Two protons and four neutrons in the 0d5/2 shell with a Gaussian force: bounds on the lowest I = 5, T = 1 level

Two protons and four neutrons occupy one j = 5/2 orbit, a finite basis of 12 states, as in the simplest model of ²²Ne on a ¹⁶O core. In MeV,
H = −2 n₀ − 1.8 n₁ − 1.55 n₂ − 1.36 n₃ − 1.3 n₄ − 1.68 n₅,
where n_J counts the pairs of angular momentum J = 0, …, 5 (isospin 1 for even J, 0 for odd). The pair energies come, scaled and rounded, from an attraction ∝ exp(−r²/μ²) that is the same in all partial waves, with μ = 1.5 in units of the oscillator length. Bound E, the lowest of the two levels with total spin I = 5 and isospin T = 1.

Bounds are rounded outwards (lower ones down, upper ones up), and the certificate's collected terms down. Gaps and percentages come from the printed numbers.

⟨H⟩ depends only on the mean n_J ≥ 0, so minimizing it under any conditions that every state obeys bounds E from below. There are 6·5/2 = 15 pairs, so E ≥ 15·(−2) = −30. Written as a sum over pairs, T² fixes Y = n₀ + n₂ + n₄ at T(T + 1)/2 + 3·6·4/8 = 10. Likewise I² fixes X = 2 n₁ + 6 n₂ + 12 n₃ + 20 n₄ + 30 n₅ at I(I + 1) + 6·4·j(j + 1) = 30 + 210 = 240. These sum rules give −25.25, at n₀ = 11/2, n₄ = 9/2 and n₅ = 5.

The square of the rank-k multipole operator (k = 2, …, 5) can't be negative. Recoupled into pairs, it is G_k = 6 + 2 Σ R_k(J) n_J ≥ 0, with R_k(J) = −6(−1)^J{5/2 5/2 J; 5/2 5/2 k} (a 6j symbol). The isovector one (k ≥ 1) is G′_k = 18 + 2 (Σ_(J even) − 3 Σ_(J odd)) R_k(J) n_J ≥ 0. The SO(5) quasi-spin Casimir gives n₀ = [(6 − v)(12 − v)/4 + t(t + 1) − 2]/6 at seniority v and reduced isospin t. State counting allows (v, t) = (4, 1) and (4, 0), with n₀ = 2/3 and 1/3, so 1/3 ≤ n₀ ≤ 2/3.

Of these 11 inequalities the minimum violates five. Each step imposes the violated one that raises the bound most. Only the closest runners-up are named, and bounds come from the unrounded minima.
1. Imposing n₀ ≤ 2/3 gives E ≥ −23.60, at n₀ = 2/3, n₂ = 145/21, n₄ = 17/7 and n₅ = 5. In its place, G₅ (which was −5.2) would give −24.18, G′₁ (which was −13) would give −24.37 and G₃ (which was −7.9) would give −24.50.
2. G′₁ = 18 − (70 n₀ − 186 n₁ + 46 n₂ − 66 n₃ − 10 n₄ + 150 n₅)/35 is −92/7 there. Imposing G′₁ ≥ 0 gives E ≥ −23.21, at n₀ = 2/3, n₁ ≈ 1.027, n₂ ≈ 4.851, n₄ = 251/56 and n₅ ≈ 3.973. In its place, G₄ (which was −0.14) would give −23.54 and G₅ (which was −0.36) would give −23.55.
Now all 11 hold. For a certificate, subtract the conditions with rounded multipliers, collect terms, and give all 15 pairs the lowest coefficient:
H ≥ H − 0.3429 (2/3 − n₀) − 0.02969 G′₁ − 0.3889 (Y − 10) − 0.01446 (X − 240)
≥ 6.5963 − 1.9867 n₀ − 1.9868 n₁ − 1.9867 n₂ − 1.5896 n₃ − 1.9866 n₄ − 1.9866 n₅
≥ 6.5963 − 15·1.9868 ≥ −23.21.
Leaving out one group at a time, the linear program falls to −23.68 without seniority and to −23.54 without the G′_k, and can spare the even-rank G_k or the odd-rank G_k.

Trial states in this sector bound E from above. One of greatest G₂, with n_J ≈ 0.56, 0.92, 3.26, 1.53, 6.18, 2.55, gives E ≤ −22.22. The best I = 5, T = 1 vector in 8 determinants (20 ms), with n_J ≈ 0.67, 1.06, 2.87, 1.49, 6.46, 2.45, gives E ≤ −22.23. The best vector's excess of 0.98 MeV over −23.21 comes from the certificate's terms (multiplier times value in the unrounded state), led by 0.3972·1.49 for n₃ (60%) and 0.02969·12.7 for G′₁ (38%). The other 2% is rounding and smaller terms.

For O of the form a†a†a† (T1) or a†a†a (T2), the three-body terms of O†O + OO† ≥ 0 cancel, which leaves 25 matrix conditions on the n_J, of size ≤ 6. Step 2 violates nine, above all T2 at rank 7/2 and isospin 1/2. That one implies 3 n₀ + 148 n₁ − 43 n₂ + 205 n₃ + 25 n₄ − 60 n₅ ≥ 0, where step 2 has −181, and this cut alone gives −23.01. With all 25, a minimum (uncertified) has n_J ≈ 0.67, 0.82, 4.30, 0.76, 5.04, 3.43.
conditions | E ≥ | gap | time
sum rules | −25.25 | 431% | <1 ms
linear program | −23.21 | 140% | <1 ms
+ T1 | −22.84 | 87% | 10 ms
+ T2 | −22.80 | 81% | 30 ms
Gaps to the upper bound are shares of the 0.7 MeV spread of the pair energies. So −22.80 ≤ E ≤ −22.23 MeV, with the lower bound from the T2 row, whose own certificate isn't printed.

For 6 nucleons and I = 5, each isospin has its own value of Y, and so its own two lower bounds and upper bound:
T | levels | linear program | + T1, T2 | E ≤
0 | 3 | −23.94 | −23.41 | −23.24
1 | 2 | −23.21 | −22.80 | −22.23
2 | 1 | −22.43 | −22.02 | −21.76
This proves that T = 0 lies lowest, by at least 0.44 MeV.